Raising a lower bound with T1 and T2 operators, a few at a time: 7 electrons in 6 orbitals of the methyleneamidogen radical with its C–N bond stretched to 2.15 Å

The methyleneamidogen radical (CH₂N, SMILES C=[N]), with its C–N bond stretched from 1.21 to 2.15 Å. It lies in the yz plane. We keep 7 electrons in 6 localized ROHF/6-31G orbitals of the doublet, and freeze the other 8. Filled in the mean field: 1 = s(N), 2 = σ(C–N), 3 = px(N). Half filled: 4 = py(N). Empty: 5 = px(C), 6 = σ*(C–N).

Let a_p and b_p remove an up and a down electron from orbital p, and E_pq = a_p†a_q + b_p†b_q. Then H = Σ h_pq E_pq + ½ Σ (pq|rs) (E_pq E_rs − δ_qr E_ps) is defined by these rounded integrals, with h_pq = h_qp and (pq|rs) = (qp|rs) = (rs|pq). Any others are set to zero. That can drop small repulsion integrals. With that and the rounding, this H is only a model of the active space. Energies are in millihartree.
h11 = −3934, h22 = −2742, h33 = −3360, h44 = −3454, h55 = −2109, h66 = −3380, h12 = −138, h16 = 111, h26 = 413, h35 = 250
(11|11) = 688, (11|22) = 331, (11|33) = 633, (11|44) = 662, (11|55) = 247, (11|66) = 637, (22|22) = 606, (22|33) = 331, (22|44) = 327, (22|55) = 506, (22|66) = 407, (33|33) = 632, (33|44) = 594, (33|55) = 258, (33|66) = 578, (44|44) = 690, (44|55) = 246, (44|66) = 602, (55|55) = 588, (55|66) = 311, (66|66) = 662
(12|12) = 16, (13|13) = 127, (14|14) = 136, (16|16) = 121, (23|23) = 9, (25|25) = 60, (26|26) = 89, (34|34) = 33, (35|35) = 27, (36|36) = 30, (46|46) = 33, (56|56) = 11
(11|16) = 15, (11|26) = −124, (11|35) = −85, (22|12) = 14, (22|16) = −59, (22|26) = 92, (22|35) = 30, (33|12) = 8, (33|16) = −9, (33|26) = −102, (33|35) = −81, (44|12) = 8, (44|16) = −8, (44|26) = −112, (44|35) = −76, (55|16) = −38, (55|26) = 102, (55|35) = 54, (66|12) = 12, (66|16) = −24, (66|26) = −98, (66|35) = −61
(12|16) = −42, (13|15) = −27, (13|25) = 8, (13|36) = −8, (14|46) = −9, (16|35) = −8, (23|25) = 14, (23|36) = −11, (24|46) = −12, (25|56) = 23, (26|35) = 39

E₀ is the lowest energy of this finite-basis H for 7 electrons with total spin 1/2. ⟨H⟩ is linear in the moments γ_pq = ⟨E_pq⟩ and Γ(pq|rs) = ⟨E_pq E_rs⟩ − δ_qr γ_ps, the spin-free one- and two-electron reduced density matrices (RDMs). As H is real, we can take the state to be real, with γ_pq = γ_qp and Γ(pq|rs) = Γ(rs|pq) = Γ(qp|sr). Minimizing ⟨H⟩ over all values of the moments that meet a chosen set of necessary conditions is a semidefinite program, and gives a lower bound (the variational 2-RDM method, or bootstrap).

Our operators are the excitations E_pq, the triplet excitations M_pq = √6 b_p†a_q, the singlet pairs S_pq = b_q a_p + b_p a_q, the triplet pairs T_pq = √6 a_q a_p, the hole pairs S† and T†, and c_p = √2 a_p and c†. The square roots only clear fractions. Averaging a state over all directions of its spin leaves γ and Γ unchanged, so we always do so, for trial states too. Then γ and Γ determine the averages of our operators' products, through ⟨a_p†a_q⟩ = γ_pq/2, ⟨a_p†b_r†b_s a_q⟩ = [2Γ(pq|rs) + Γ(ps|rq)]/6 and ⟨a_p†a_r†a_s a_q⟩ = [Γ(pq|rs) − Γ(ps|rq)]/6, and the same with a and b exchanged.

The N-representability conditions that we impose are:
- Sum rules, two for the number of electrons and one for the total spin: Σ γ_pp = 7, Σ_r Γ(pq|rr) = 6γ_pq and Σ Γ(pq|qp) = −12.
- The square O†O has ⟨O†O⟩ ≥ 0 for every real combination O of the operators in a chosen basis, so that their moment matrix ⟨A†B⟩ is positive semidefinite. It has a block for each type of operator, and the constant 1 counts as type E. Complete blocks give the P (S, T), Q (S†, T†) and G (E, M) conditions.

For a cubic operator O, the three-body terms cancel in the anticommutator {O†, O} = O†O + OO†, which we take as its square. So ⟨{O†, O}⟩ ≥ 0 is one more condition on the same moments (Erdahl). Cubic operators in the basis get blocks of their own, with entries ⟨{A†, B}⟩. The blocks Ec and Ma hold the products E_pq c_r (spin 1/2) and M_pq a_r (spin 3/2), and if complete they give the T2 condition. Sc and Ta hold S_pq c_r (spin 1/2) and T_pq a_r (spin 3/2), and give T1. Not all are independent, as S_pq c_r + S_qr c_p + S_rp c_q = 0. As in the T2′ condition, block Ec can also take linear operators L′ and L″, through ⟨(O + L′)†(O + L′) + (O + L″)(O + L″)†⟩ ≥ 0. We still write this as ⟨{O†, O}⟩, counting L′ and L″ among O's terms and marking them, as in c1′ and c1″.

This H is small enough to diagonalize, so we do that first. To make a trial state, we take the main kets of the exact lowest state, and optimize and round their amplitudes. This trial state, which we don't normalize, gives an upper bound. In its kets, pq creates the singlet pair a_p†b_q† + a_q†b_p†, pp creates a_p†b_p†, and a lone p creates a_p†.
ψ = 200|11 22 35 4⟩ + 168|11 22 33 4⟩ + 89|11 22 34 5⟩ − 86|11 26 35 4⟩ − 69|11 26 33 4⟩ − 55|11 24 56 3⟩ − 37|11 23 45 6⟩ − 31|11 22 55 4⟩ − 27|11 35 66 4⟩ − 25|11 33 46 2⟩ + 21|16 22 35 4⟩ − 20|11 33 66 4⟩ + 17|11 55 66 4⟩ + 15|11 26 55 4⟩ − 14|11 34 66 5⟩ + 10|16 22 33 4⟩ + 9|11 25 34 6⟩ + 9|16 22 34 5⟩ − 9|22 33 66 4⟩ − 8|11 22 66 4⟩ + 8|11 46 55 2⟩ − 5|11 26 34 5⟩ − 5|11 33 55 4⟩ − 5|22 35 66 4⟩ + 3|12 35 66 4⟩ − 3|16 22 55 4⟩ − 3|22 33 55 4⟩ − 3|22 34 66 5⟩ + 2|23 45 66 1⟩ + 2|26 33 55 4⟩
Its energy is U ≈ −13862.841. The orbitals hold 1.99, 1.54, 1.21, 1.00, 0.79 and 0.47 electrons. By the gap we mean U minus the lower bound, and by a gain or loss a rise or fall of the lower bound. We also use E₀ to judge our progress and decide when to stop.

We start with every linear and quadratic operator in the basis. The bound is then −13879.76.

At each step we look for single operators or small groups that would rule out the current minimizer, and shortlist them, mainly by cheap estimates that use ψ. We try each candidate by solving again, and keep the one that raises the bound most per operator. Those that we show or work through are picked afterwards: the winner, and a sample that favours large gains and violations. Choices are made before rounding, and ties or very near ties are broken arbitrarily. Gains, losses and computed bounds follow from the rounded gaps, so a very small gain or loss shows as zero. Moments, matrix entries, weights and other diagnostics are each rounded from unrounded values, so they can disagree in the last digits, or show as zero when small. Numbers are computed in floating point unless they are called proved. Proved bounds are rounded outwards, and the windows between them come from the printed numbers. By the minimizer we mean the optimal moments, taken near their analytic centre if they aren't unique.

The dual solution is a certificate: it writes ⟨H⟩ as the bound plus nonnegative terms, such as weighted squares. A term's slack is its value in ψ, so the slacks add up to the gap and show where the bound, or ψ, falls short. In a tight certificate, an operator's square can therefore have a large weight only if the operator nearly annihilates ψ. A certificate's split into squares isn't unique, so squares that we quote in different places can come from different splits. If a square averages to −v at the minimizer, forcing it up to zero should raise the bound by about kv²/2, where k is its stiffness. A new operator often gains more than that, since it allows other squares too. One extra solve gives the stiffness of every square: 1/k = gᵀ(∇²Φ)⁻¹g, where g is the gradient of that average with respect to the independent moments, and Φ = −μ Σ log det is the interior-point solver's barrier, summed over the blocks and scalar inequalities, at the central path's point with μ = gap/200.

Step 1. The gap is 16.92. We try 16 candidates, and show 8.
Slack in each block or other part of the certificate, leaving out any that rounds to zero: E 5.6, M 6.0, S 1.3, S† 2.5, T† 1.5.
Terms with most slack, taking at most one from each block: the square of M22 − 0.97 M11 − 0.7 M26 − 0.62 M62 + … with weight 6.2 has 2.8; the square of E55 + 0.96 E22 + 0.6 E26 − 2.4 + … with weight 268 has 1.9.
The off-diagonal moments that lower the minimizer's energy most, relative to ψ, are Γ(26|35) = −0.52 (−0.40 in ψ; coefficient 78 in ⟨H⟩, counting every term with this moment), Γ(11|26) = −1.009 (−1.036 in ψ; coefficient −248 in ⟨H⟩) and Γ(11|35) = 0.804 (0.770 in ψ; coefficient −170 in ⟨H⟩).
add | lowest eigenvector of the enlarged matrix | eigenvalue −v | eigenvector's square in ψ | k | kv²/2 | gain
E43c5 | E43c5 | −0.028 | 0.018 | 200 | 0.08 | 0.12
E46c2 | E46c2 | −0.048 | 0.059 | 340 | 0.39 | 0.45
M22a6, M52a5, M55a6 | 0.9 M22a6 − 0.2 M55a6 − 0.2 M52a5 | −0.14 | 0.14 | 200 | 2.0 | 1.21
S33c5 | S33c5 | −0.061 | 0.0051 | 77 | 0.14 | 0.17
S34c5 | S34c5 | −0.029 | 0.018 | 490 | 0.21 | 0.34
S46c2 | S46c2 | −0.053 | 0.059 | 460 | 0.65 | 0.58
S66c2 | S66c2 | −0.065 | 0.012 | 100 | 0.21 | 0.30
T25a6 | T25a6 | −0.088 | 0.076 | 110 | 0.43 | 0.42
We keep S46c2, which takes three electrons from σ(C–N), py(N) and σ*(C–N).

Step 2. The gap is 16.34. We try 31 candidates, and show 10.
The minimizer has Γ(22|22) = 1.20 (1.10 in ψ). For A = M22a6, B = M55a6 and C = M52a5,
⟨{A†, A}⟩ = 3γ22 − 3Γ(22|22) − Γ(22|66) − 2Γ(26|62) = 0.05
⟨{A†, B}⟩ = −Γ(22|55) − 2Γ(25|52) = 0.33, ⟨{B†, B}⟩ = 3γ55 − 3Γ(55|55) − Γ(55|66) − 2Γ(56|65) = 1.58
⟨{A†, C}⟩ = −2Γ(25|56) − Γ(26|55) = 0.44, ⟨{B†, C}⟩ = 2Γ(25|56) + Γ(26|55) = −0.44, ⟨{C†, C}⟩ = 3γ55 − Γ(22|55) − 2Γ(25|52) − 3Γ(55|55) = 2.51
So O = A − 0.3B − 0.2C has ⟨{O†, O}⟩ = −0.13, against 0.16 in ψ.
Adding M22a6, M52a5 and M55a6 would give the enlarged matrix the lowest eigenvalue −0.12, whose eigenvector's square has stiffness 190, which suggests a gain of 1.4. They gain 1.06, though none of them helps alone.
Other candidates:
add | eigenvector | −v | in ψ | k | kv²/2 | gain
E24c4 | E24c4 | −0.0079 | 0 | 370 | 0.01 | 0.02
E43c5 | E43c5 | −0.014 | 0.018 | 160 | 0.02 | 0.03
M22a6, M52a5, M62a6 | 0.8 M22a6 − 0.6 M62a6 − 0.3 M52a5 | −0.13 | 0.16 | 140 | 1.2 | 0.88
S16c4 | S46c2 − 0.2 S16c4 | −0.020 | 0.050 | 1100 | 0.22 | 0.25
S24c6 | S46c2 − 0.2 S24c6 | −0.066 | 0.034 | 170 | 0.37 | 0.54
S26c4 | S46c2 + 0.2 S26c4 | −0.044 | 0.021 | 490 | 0.47 | 0.54
S33c5 | S33c5 | −0.045 | 0.0051 | 59 | 0.06 | 0.08
S34c5 | S34c5 + 0.04 S46c2 | −0.035 | 0.018 | 500 | 0.31 | 0.43
T25a6 | T25a6 | −0.071 | 0.076 | 110 | 0.28 | 0.29
We keep S24c6, which takes three electrons from σ(C–N), py(N) and σ*(C–N).

Step 3. The gap is 15.80. We try 31 candidates, and show 11.
(a) The minimizer has Γ(34|43) = −1.010 (−0.982 in ψ; coefficient 33 in ⟨H⟩) and Γ(33|55) = 0.72 (0.77 in ψ). For A = S34c5,
⟨{A†, A}⟩ = 4 − 2γ33 − 2γ44 − 2γ55 + 2Γ(33|44) + Γ(33|55) + 2Γ(34|43) + Γ(44|55) = −0.037
So O = A has ⟨{O†, O}⟩ = −0.037, against 0.018 in ψ.
Adding S34c5 would give eigenvalue −0.038 and stiffness 480, so we expect 0.35. It gains 0.46.
(b) The minimizer has Γ(22|22) = 1.20 (1.10 in ψ). For A = M22a6, B = M62a6, C = M42a4 and D = M52a5,
⟨{A†, A}⟩ = 3γ22 − 3Γ(22|22) − Γ(22|66) − 2Γ(26|62) = 0.08
⟨{A†, B}⟩ = 3γ26 − 3Γ(22|26) − 3Γ(26|66) = 0.05, ⟨{B†, B}⟩ = 3γ66 − Γ(22|66) − 2Γ(26|62) − 3Γ(66|66) = 0.26
⟨{A†, C}⟩ = −2Γ(24|46) − Γ(26|44) = −0.60, ⟨{B†, C}⟩ = −Γ(44|66) − 2Γ(46|64) = 0.39, ⟨{C†, C}⟩ = 3γ44 − Γ(22|44) − 2Γ(24|42) − 3Γ(44|44) = 2.29
⟨{A†, D}⟩ = −2Γ(25|56) − Γ(26|55) = 0.47, ⟨{B†, D}⟩ = −Γ(55|66) − 2Γ(56|65) = −0.65, ⟨{C†, D}⟩ = −Γ(44|55) − 2Γ(45|54) = −1.07, ⟨{D†, D}⟩ = 3γ55 − Γ(22|55) − 2Γ(25|52) − 3Γ(55|55) = 2.50
So O = A − 0.6B + 0.2C − 0.2D has ⟨{O†, O}⟩ = −0.29, against 0.18 in ψ.
Adding M22a6, M42a4, M52a5 and M62a6 would give eigenvalue −0.21 and stiffness 120, so we expect 2.6. They gain 1.90.
(c) The minimizer has Γ(34|43) = −1.010 (−0.982 in ψ; coefficient 33 in ⟨H⟩) and Γ(33|55) = 0.72 (0.77 in ψ). For A = E43c5,
⟨{A†, A}⟩ = 2γ44 + Γ(33|55) + 2Γ(34|43) − Γ(44|55) = −0.016
So O = A has ⟨{O†, O}⟩ = −0.016, against 0.018 in ψ.
Adding E43c5 would give eigenvalue −0.016 and stiffness 160, so we expect 0.02. It gains 0.03.
Gains from other candidates: M22a4 and M64a6 → 0.51; M22a5, M23a6, M25a6 and M62a5 → 1.09; M22a6, M42a4 and M55a6 → 1.14; M42a6 → 0.11; S22c4 → 0.09; S66c2 → 0.34; T24a6 → 0.05; T25a6 → 0.32.
We keep M22a6, M42a4, M52a5 and M62a6. The new certificate has M52a5 in the square of M22a6 − 0.66 M62a6 + 0.24 M42a4 − 0.17 M52a5, with weight 10, and its cross terms with M52a5 supply 6.9 of the coefficient 46 of Γ(25|56) in ⟨H⟩.

Step 4. The gap is 13.90. We try 51 candidates, and show 10.
The minimizer has Γ(33|55) = 0.71 (0.77 in ψ) and γ33 = 1.225 (1.208 in ψ). For A = S33c5, B = S55c3 and C = S44c3,
⟨{A†, A}⟩ = 8 − 8γ33 − 4γ55 + 4Γ(33|33) + 4Γ(33|55) = −0.06
⟨{A†, B}⟩ = 4γ35 − 4Γ(33|35) − 4Γ(35|55) = 0.10, ⟨{B†, B}⟩ = 8 − 4γ33 − 8γ55 + 4Γ(33|55) + 4Γ(55|55) = 0.09
⟨{A†, C}⟩ = −4Γ(34|54) = 0.06, ⟨{B†, C}⟩ = 4Γ(45|45) = 0.02, ⟨{C†, C}⟩ = 8 − 4γ33 − 8γ44 + 4Γ(33|44) + 4Γ(44|44) = 0.05
So O = A − 0.4B − 0.3C has ⟨{O†, O}⟩ = −0.15, against 0.006 in ψ.
Adding S33c5, S44c3 and S55c3 would give eigenvalue −0.12 and stiffness 31, so we expect 0.22. They gain 0.25, and separately they gain 0.08, 0.00 and 0.00.
Other candidates:
add | eigenvector | −v | in ψ | k | kv²/2 | gain
E43c5 | E43c5 | −0.029 | 0.018 | 170 | 0.07 | 0.08
M33a6, M35a6, M55a6 | 0.8 M22a6 + 0.3 M35a6 − 0.3 M55a6 + 0.2 M42a4 + … | −0.089 | 0.10 | 220 | 0.87 | 1.04
M35a6, M55a6 | 0.8 M22a6 − 0.4 M55a6 + 0.3 M35a6 − 0.2 M62a6 + … | −0.069 | 0.12 | 250 | 0.60 | 0.74
S25c3, S33c2 | 0.9 S25c3 + 0.4 S33c2 | −0.029 | 0.080 | 53 | 0.02 | 0.02
S25c3, S33c2, S55c2 | 0.8 S25c3 − 0.5 S55c2 + 0.3 S33c2 | −0.084 | 0.090 | 62 | 0.22 | 0.19
S33c2, S66c2 | S66c2 + 0.09 S33c2 | −0.023 | 0.012 | 88 | 0.02 | 0.03
S33c5 | S33c5 | −0.055 | 0.0051 | 51 | 0.08 | 0.08
S34c5 | S34c5 + … | −0.027 | 0.018 | 530 | 0.19 | 0.32
S44c6 | S44c6 | −0.072 | 0 | 21 | 0.05 | 0.05
We keep M35a6 and M55a6.

Step 5. The gap is 13.16. We try 43 candidates, and show 10.
The minimizer has γ22 = 1.559 (1.537 in ψ) and γ33 = 1.228 (1.208 in ψ). For A = S36c2, B = S22c3 and C = S56c2,
⟨{A†, A}⟩ = 4 − 2γ22 − 2γ33 − 2γ66 + Γ(22|33) + Γ(22|66) + 2Γ(33|66) + 2Γ(36|63) = 0.045
⟨{A†, B}⟩ = 2γ26 − 2Γ(22|26) − 2Γ(23|36) − 2Γ(26|33) = 0.419, ⟨{B†, B}⟩ = 8 − 8γ22 − 4γ33 + 4Γ(22|22) + 4Γ(22|33) = 3.16
⟨{A†, C}⟩ = −2γ35 + Γ(22|35) + 2Γ(35|66) + 2Γ(36|65) = 0.048, ⟨{B†, C}⟩ = −2Γ(25|36) − 2Γ(26|35) = 0.96, ⟨{C†, C}⟩ = 4 − 2γ22 − 2γ55 − 2γ66 + Γ(22|55) + Γ(22|66) + 2Γ(55|66) + 2Γ(56|65) = 0.95
So O = A − 0.2B + 0.12C has ⟨{O†, O}⟩ = −0.017, against 0.064 in ψ.
Adding S22c3, S36c2 and S56c2 would give eigenvalue −0.019 and stiffness 84, so we expect 0.02. They gain 0.02, though none of them helps alone.
Other candidates:
add | eigenvector | −v | in ψ | k | kv²/2 | gain
E43c5 | E43c5 | −0.023 | 0.018 | 200 | 0.05 | 0.07
M32a5 | 0.6 M22a6 + 0.4 M32a5 − 0.4 M62a6 + 0.3 M35a6 + … | −0.028 | 0.16 | 92 | 0.04 | 0.12
M32a5, M33a6 | 0.7 M22a6 + 0.4 M32a5 + 0.4 M35a6 − 0.4 M62a6 + … | −0.069 | 0.12 | 120 | 0.29 | 0.65
M32a5, M33a6, M52a3 | 0.6 M22a6 + 0.4 M32a5 + 0.4 M35a6 − 0.4 M62a6 + … | −0.080 | 0.14 | 68 | 0.22 | 0.68
M32a5, M44a6, M52a3 | 0.5 M62a6 − 0.5 M32a5 + 0.4 M55a6 − 0.3 M35a6 + … | −0.12 | 0.16 | 67 | 0.48 | 0.60
S14c2 | S46c2 − 0.2 S24c6 − 0.1 S14c2 | −0.025 | 0.025 | 680 | 0.21 | 0.25
S14c6 | S46c2 + 0.2 S14c6 − 0.2 S24c6 | −0.020 | 0.025 | 810 | 0.16 | 0.21
S33c5 | S33c5 | −0.044 | 0.0051 | 57 | 0.06 | 0.07
S34c5 | S34c5 + 0.2 S46c2 − 0.06 S24c6 | −0.023 | 0.020 | 570 | 0.15 | 0.27
We keep M32a5 and M33a6.

Step 6. The gap is 12.51. We try 48 candidates, and show 12.
Slack by part: E 4.4, M 2.6, S 0.7, S† 2.3, T† 0.1, Ma 2.1, Sc 0.3.
(a) The minimizer has Γ(34|43) = −1.004 (−0.982 in ψ; coefficient 33 in ⟨H⟩) and Γ(33|55) = 0.742 (0.773 in ψ). For A = S34c5,
⟨{A†, A}⟩ = 4 − 2γ33 − 2γ44 − 2γ55 + 2Γ(33|44) + Γ(33|55) + 2Γ(34|43) + Γ(44|55) = −0.017
So O = A has ⟨{O†, O}⟩ = −0.017, against 0.018 in ψ.
Adding S34c5 would give eigenvalue −0.017 and stiffness 570, so we expect 0.08. It gains 0.19.
(b) The minimizer has Γ(33|55) = 0.742 (0.773 in ψ) and γ35 = 0.43 (0.39 in ψ; coefficient 500 in ⟨H⟩). For A = S33c5, B = S44c3 and C = S55c3,
⟨{A†, A}⟩ = 8 − 8γ33 − 4γ55 + 4Γ(33|33) + 4Γ(33|55) = −0.04
⟨{A†, B}⟩ = −4Γ(34|54) = 0.08, ⟨{B†, B}⟩ = 8 − 4γ33 − 8γ44 + 4Γ(33|44) + 4Γ(44|44) = 0.06
⟨{A†, C}⟩ = 4γ35 − 4Γ(33|35) − 4Γ(35|55) = 0.07, ⟨{B†, C}⟩ = 4Γ(45|45) = 0.03, ⟨{C†, C}⟩ = 8 − 4γ33 − 8γ55 + 4Γ(33|55) + 4Γ(55|55) = 0.05
So O = A − 0.4B − 0.4C has ⟨{O†, O}⟩ = −0.13, against 0.006 in ψ.
Adding S33c5, S44c3 and S55c3 would give eigenvalue −0.10 and stiffness 34, so we expect 0.17. They gain 0.17, and separately they gain 0.03, 0.00 and 0.00.
(c) The minimizer has Γ(33|55) = 0.742 (0.773 in ψ) and Γ(34|54) = −0.020 (0.000 in ψ; coefficient 0 in ⟨H⟩). For A = S33c5 and B = S44c3,
⟨{A†, A}⟩ = 8 − 8γ33 − 4γ55 + 4Γ(33|33) + 4Γ(33|55) = −0.04
⟨{A†, B}⟩ = −4Γ(34|54) = 0.08, ⟨{B†, B}⟩ = 8 − 4γ33 − 8γ44 + 4Γ(33|44) + 4Γ(44|44) = 0.06
So O = A − 0.6B has ⟨{O†, O}⟩ = −0.11, against 0.005 in ψ.
Adding S33c5 and S44c3 would give eigenvalue −0.085 and stiffness 41, so we expect 0.15. They gain 0.14, and separately they gain 0.03 and 0.00.
Gains from other candidates: E43c5 → 0.05; M44a6, M52a3 and M61a2 → 0.45; M52a3 → 0.03; M53a6 → 0.15; S14c2 → 0.28; S24c1 → 0.11; S33c5 → 0.03; S35c6, S55c2 and S55c6 → 0.03; S44c6 → 0.00.
We keep S14c2, which takes three electrons from s(N), σ(C–N) and py(N).

Step 7. The gap is 12.23. We try 48 candidates, and show 7.
Terms with most slack: the square of M22a6 − 0.41 M62a6 + 0.36 M35a6 + 0.26 M42a4 + … with weight 15 has 2.1; the square of E55 + 0.99 E22 + 0.65 E26 − 2.49 + … with weight 257 has 1.4; the square of M11 + 0.76 M26 + 0.69 M16 + 0.56 M12 + … with weight 13 has 1.3.
Gains from some candidates: E32c6, E36c2 and E56c6 → 0.15; M44a6, M52a3 and M53a6 → 0.50; M44a6, M52a3 and M61a2 → 0.44; M53a6 → 0.15; S33c5 and S55c3 → 0.06; S34c5 → 0.18; S44c3 and S44c5 → 0.05.
A larger group can help where its members can't. So when progress is slow, we may also add many of a block's operators at once, and repeatedly drop those that the certificate needs least. Of the groups along the way that are small enough for one step (never over 14) and keep over 15% of the gain that the pruning starts with, we take the one that gains most per operator. Blocks that are hardly violated or lack fewer than four operators are left out. A dash means that the operators added gain too little to be worth pruning, or that pruning left no such group. In blocks Ec, Ma and Sc the pruning starts from only 64 of the missing operators.
block | lowest eigenvalue if complete | missing operators | gain from all | group left by pruning | its gain | per operator
Ec | −0.15 | 228 | 10.22 | E22c5, E23c6, E25c2, E26c3, E26c5, E33c3, E35c5, E45c4, E53c5, E55c3, E55c5, E62c5, E65c6 | 0.86 | 0.066
Ma | −0.15 | 82 | 3.45 | M11a4, M22a4, M24a6, M33a4, M34a5, M53a4, M54a5, M62a4, M64a6 | 1.96 | 0.22
Sc | −0.18 | 87 | 5.29 | S22c6, S33c5, S33c6, S34c5, S35c6, S44c5, S55c1, S55c2, S55c3, S55c4, S55c6 | 1.42 | 0.13
We keep M11a4, M22a4, M24a6, M33a4, M34a5, M53a4, M54a5, M62a4 and M64a6.

Step 8. The gap is 10.27. We try 48 candidates, and show 4.
Gains from some candidates: M43a5 → 0.29; S33c5 and S44c3 → 0.33; S44c2 and S44c6 → 0.08; S46c1 → 0.04.
We again add many operators at once and prune them. In blocks Ec, Ma and Sc the pruning starts from only 64 of the missing operators.
block | lowest eigenvalue if complete | missing operators | gain from all | group left by pruning | its gain | per operator
Ec | −0.14 | 228 | 8.26 | E23c2, E25c2, E36c2, E43c4, E44c3, E55c3, E55c5, E62c5, E63c2, E65c2, E65c6, c3′, c5′, c5″ | 0.45 | 0.032
Ma | −0.083 | 73 | 1.49 | M12a4, M21a4 | 0.33 | 0.17
Sc | −0.22 | 87 | 3.97 | S22c6, S33c5, S33c6, S35c6, S44c5, S55c2, S55c3, S55c6 | 0.73 | 0.091
We keep M43a5, which takes two electrons from px(N) and px(C) and puts one into py(N).

At steps 1 and 4 we also tried adding many operators at once and pruning them, but got no better small group. With 21 operators added, the bound is −13872.82 and the gap is 9.98. We stop here, after trying two more steps and undoing them, because they gain little per operator. The first one's best candidate, M12a4 and M21a4, found by adding many operators at once and pruning them, would gain 0.26, which is only 0.13 per operator.

To judge what completing one block would gain, we can add up kv²/2 over the negative eigenvectors that it would have at the last minimizer:
block | lowest eigenvalue | Σ kv²/2 | gain
Ec | −0.11 | 8.3 | 7.97
Ma | −0.083 | 1.1 | 1.20
Sc | −0.15 | 2.3 | 3.68
Ta | 0.026 | 0 | 0.00
Completing every cubic block would leave a gap of 1.950.

To see which of the first 7 choices still matter, we take each out of the final basis in turn:
operators | gain when added | loss if removed now
S46c2 | 0.58 | 0.88
S24c6 | 0.54 | 0.56
M22a6, M42a4, M52a5, M62a6 | 1.90 | 1.13
M35a6, M55a6 | 0.74 | 0.60
M32a5, M33a6 | 0.65 | 0.49
S14c2 | 0.28 | 0.20
M11a4, M22a4, M24a6, M33a4, M34a5, M53a4, M54a5, M62a4, M64a6 | 1.96 | 2.25

The sum-of-squares certificate for the conditions that we chose, rounded to rational numbers and verified in exact arithmetic, proves E₀ ≥ −13872.82. These are some of its main squares:
weight | operator | slack
273 | E22 + 0.94 E55 + 0.56 E26 − 2.67 + … | 1.2
33 | E16 + 0.93 E55 − 0.83 E66 + 0.82 E26 + … | 0.2
13 | M22a4 − 0.76 M54a5 + 0.59 M33a4 − 0.55 M64a6 + … | 0.5
11 | M22a6 − 0.39 M62a6 + 0.33 M35a6 + 0.28 M42a4 + … | 1.6
8.9 | S46c2 − 0.21 S24c6 − 0.12 S14c2 | 0.2
7.0 | M11a4 − 0.96 M64a6 − 0.75 M54a5 − 0.69 M53a4 + … | 0.4
Since E16 puts an electron into the nearly full s(N), it nearly annihilates ψ, and its square averages to only 0.020 there.
To see why M54a5 and M33a4 go together, note that M54a5|11 22 35 4⟩ = M33a4|11 22 35 4⟩ and M54a5|11 22 34 5⟩ = −M33a4|11 22 35 4⟩. In ψ, |11 22 35 4⟩ and |11 22 34 5⟩ have amplitudes 200 and 89, so they cancel in M54a5 − 0.56 M33a4. Its square averages to 0.23 in ψ, against 1.1 for M54a5 alone.

With the trial state, we have proved −13872.82 ≤ E₀ ≤ −13862.84, a window of 9.98. Our earlier diagonalization gave E₀ ≈ −13863.15, so the lower bound is off by 9.67 and the upper by 0.31.